Thermal magnetization of the spin-½ transverse-field Ising antiferromagnet on the two-leg ladder at T = 4

The infinite two-leg ladder has sites A and B in each cell (x). With a bare letter meaning cell 0, the bonds of type 1 are the translates of A–A(1) and B–B(1); those of type 2 are the translates of A–B. Each site has Pauli matrices X, Y, Z, and H is the sum of XᵢXⱼ over bonds of type 1, (1/2) XᵢXⱼ over bonds of type 2 and −3 Zᵢ over sites. Bound ⟨Z₁⟩, where spin 1 is on A, in any equilibrium state at temperature T = 4 that has all of H's symmetries.

Bounds are rounded outwards (lower ones down, upper ones up), unless marked "about". Gaps come from the printed numbers.

In equilibrium no local operator a can lower the free energy, which gives the energy–entropy balance ⟨a†[H,a]⟩/T ≥ ⟨a†a⟩ ln(⟨a†a⟩/⟨aa†⟩). The right side is convex, and so at least its tangent (1 + t)⟨a†a⟩ − c⟨aa†⟩ whenever c ≥ eᵗ.

Number the nearby sites 2 = A(1), 3 = A(−1), 4 = B, 5 = A(2), 6 = B(1). Then [H, X₁] = −6iY₁ and [H, Z₁] = −2iY₁X₂ − 2iY₁X₃ − iY₁X₄, and so on. Symmetry, with complex conjugation, reduces the averages needed below to m₁ = ⟨Z₁⟩, m₂ = ⟨X₁X₂⟩, m₃ = ⟨Y₁Y₂⟩, m₄ = ⟨Z₁Z₂⟩, m₅ = ⟨X₁X₄⟩, m₆ = ⟨Z₁X₂X₃⟩, m₇ = ⟨Z₁X₂X₄⟩, m₈ = ⟨X₂X₃⟩ and m₉ = ⟨X₂X₄⟩. Each inequality is scaled to whole numbers.

For a lower bound:
a = X₂ + iY₂ − X₁ − iY₁ has ⟨a†a⟩ = 4 − 4m₁ − 2m₂ − 2m₃, ⟨aa†⟩ = 4 + 4m₁ − 2m₂ − 2m₃ and ⟨a†[H,a]⟩ = −24 + 28m₁ + 4m₂ + 12m₃ − 4m₄ − 2m₅ + 4m₆ + 2m₇, and with t = −1/2, c = 5/8 gives −22 + 46m₁ + 3m₂ + 11m₃ − 4m₄ − 2m₅ + 4m₆ + 2m₇ ≥ 0.
a = X₂ + iY₂ + X₁ + iY₁ has ⟨a†a⟩ = 4 − 4m₁ + 2m₂ + 2m₃, ⟨aa†⟩ = 4 + 4m₁ + 2m₂ + 2m₃ and ⟨a†[H,a]⟩ = −24 + 20m₁ − 20m₂ − 12m₃ + 4m₄ − 2m₅ − 4m₆ − 2m₇, and with t = −1, c = 3/8 gives −18 + 26m₁ − 17m₂ − 9m₃ + 4m₄ − 2m₅ − 4m₆ − 2m₇ ≥ 0.
a = X₂ + iY₂ + Z₁X₂ + iZ₁Y₂ has ⟨a†a⟩ = 4 − 4m₄, ⟨aa†⟩ = 4 + 8m₁ + 4m₄ and ⟨a†[H,a]⟩ = −24 − 12m₂ − 4m₃ + 24m₄ − 4m₅, and with t = −1, c = 3/8 gives −9 + 6m₁ − 6m₂ − 2m₃ + 15m₄ − 2m₅ ≥ 0.
a = Z₂ − iX₁Y₂ + iY₁X₂ − Z₁ has ⟨a†a⟩ = 4 − 4m₂ − 4m₃ − 4m₄, ⟨aa†⟩ = 4 + 4m₂ + 4m₃ − 4m₄ and ⟨a†[H,a]⟩ = 8 − 16m₂ − 8m₃ − 8m₄ − 4m₅ + 8m₈ + 4m₉, and with t = 3/2, c = 9/2 gives 10 + 24m₂ + 26m₃ − 10m₄ − m₅ + 2m₈ + m₉ ≥ 0.
Stationarity, ⟨[H, X₁Y₂]⟩ = 0, gives 2m₁ + 6m₂ − 6m₃ + 2m₆ + m₇ = 0.
Added with weights 7, 15, 2, 6, 16, these make −382 + 756m₁ − 6m₂ − 2m₃ + 2m₄ − 54m₅ + 12m₈ + 6m₉ ≥ 0. As no m exceeds 1 in size, m₁ ≥ 25/63, about 0.397.

For an upper bound:
a = X₂ − iY₂ has ⟨a†a⟩ = 2 + 2m₁, ⟨aa†⟩ = 2 − 2m₁ and ⟨a†[H,a]⟩ = 12 + 12m₁ − 4m₂ − m₅, and with t = 2, c = 15/2 gives 48 − 72m₁ − 4m₂ − m₅ ≥ 0.
As no m exceeds 1 in size, m₁ ≤ 53/72, about 0.736.

Imposing this for every a on k connected sites, at 12 equally spaced t up to ±2.2, with stationarity and positive density matrices on k + 1 sites, is a semidefinite program. Gaps are relative to a 14-site cluster's uncertified 0.62.
k | shapes of k sites | unknown averages | m₁ ≥ | m₁ ≤ | gap | time
1 | 1 | 7 | 0.371 | 0.704 | 54% | 0.3 s
2 | 2 | 25 | 0.547 | 0.644 | 16% | 0.3 s
3 | 2 | 135 | 0.577 | 0.636 | 9.5% | 3 s

At k = 3, the range is [−0.973, 0.973] without the balance inequalities, [0.577, 0.972] with only the negative t, [0.381, 0.636] with only the positive t, and [0.562, 0.644] with four t up to ±1.8. Leaving out stationarity gives [0.556, 0.642]. At other temperatures, with the t spaced to suit, it is [0.182, 0.188] at T = 16, [0.343, 0.363] at T = 8, [0.779, 0.895] at T = 2 and [0.878, 0.970] at T = 1.